Energy bounds for the spin-1 Heisenberg chain with random bonds

An infinite chain has spins Sₙ of length 1 (ħ = 1). A bond of type A adds Sₙ·Sₙ₊₁ to H, and one of type B adds −0.5 Sₙ·Sₙ₊₁. Each bond is independently A with probability 3/4. Bound the ground-state energy per site, e.

Bounds are rounded outwards (lower ones down, upper ones up). Gaps and percentages come from the printed numbers.

Share each term equally among the windows of three spins that hold it. H is the sum of the windows' operators, so e is at least the mean of their lowest levels.

bonds | frequency | operator | lowest level
AA | 9/16 | 0.5 S₁·S₂ + 0.5 S₂·S₃ | −1.5
AB | 3/16 | 0.5 S₁·S₂ − 0.25 S₂·S₃ | −1.1147
BA | 3/16 | −0.25 S₁·S₂ + 0.5 S₂·S₃ | −1.1147
BB | 1/16 | −0.25 S₁·S₂ − 0.25 S₂·S₃ | −0.5

So e ≥ −1.2931.

On four spins equal shares give −1.3014. Shares may depend on the word, if they still add up along the chain. These optimized and rounded ones do better:

bonds | frequency | operator | lowest level
AAA | 27/64 | 0.25 S₁·S₂ + 0.5 S₂·S₃ + 0.25 S₃·S₄ | −1.5
AAB | 9/64 | 0.25 S₁·S₂ + 0.75 S₂·S₃ − 0.25 S₃·S₄ | −1.7697
ABA | 9/64 | 0 | 0
ABB | 3/64 | −0.25 S₂·S₃ | −0.25
BAA | 9/64 | −0.25 S₁·S₂ + 0.75 S₂·S₃ + 0.25 S₃·S₄ | −1.7697
BAB | 3/64 | −0.25 S₁·S₂ + S₂·S₃ − 0.25 S₃·S₄ | −2.2294
BBA | 3/64 | −0.25 S₂·S₃ | −0.25
BBB | 1/64 | −0.5 S₂·S₃ | −0.5

So e ≥ −1.2663.

From above, cut the chain into blocks in symmetrized ground states, so that cut bonds average to zero. For example, open blocks have ground energies −2.000 for A, −0.500 for B, −4.646 for AAA, −3.414 for AAB, −4.140 for ABA, −2.712 for ABB, −2.646 for BAB and −1.500 for BBB. Cuts chosen from left to right, each after seeing the bonds of the longest allowed block and the next bond, give e ≤ −0.871 for blocks of up to 2 spins, −1.032 for 4, −1.095 for 6 and −1.126 for 8.

In the optimized lower bounds below, each window may pass to the next any operator on their common spins, which can beat the shares printed above. A gap is the distance to −1.126, as a fraction of |e| ≈ 1.126.

spins | words | equal shares | gap | optimized | gap | time
3 | 4 | −1.2931 | 15% | −1.2931 | 15% | 0.3 s
4 | 8 | −1.3014 | 16% | −1.259 | 12% | 1 s
5 | 16 | −1.252 | 11% | −1.223 | 8.6% | 5 s

Hence −1.223 ≤ e ≤ −1.126. The lower bound comes from the optimized windows of five spins in this table, by a separate certificate that is not printed. As an uncertified estimate, a matrix-product state on a typical sample of 1500 bonds has −1.190 per site, which suggests that roughly 66% of this gap is the upper bound's.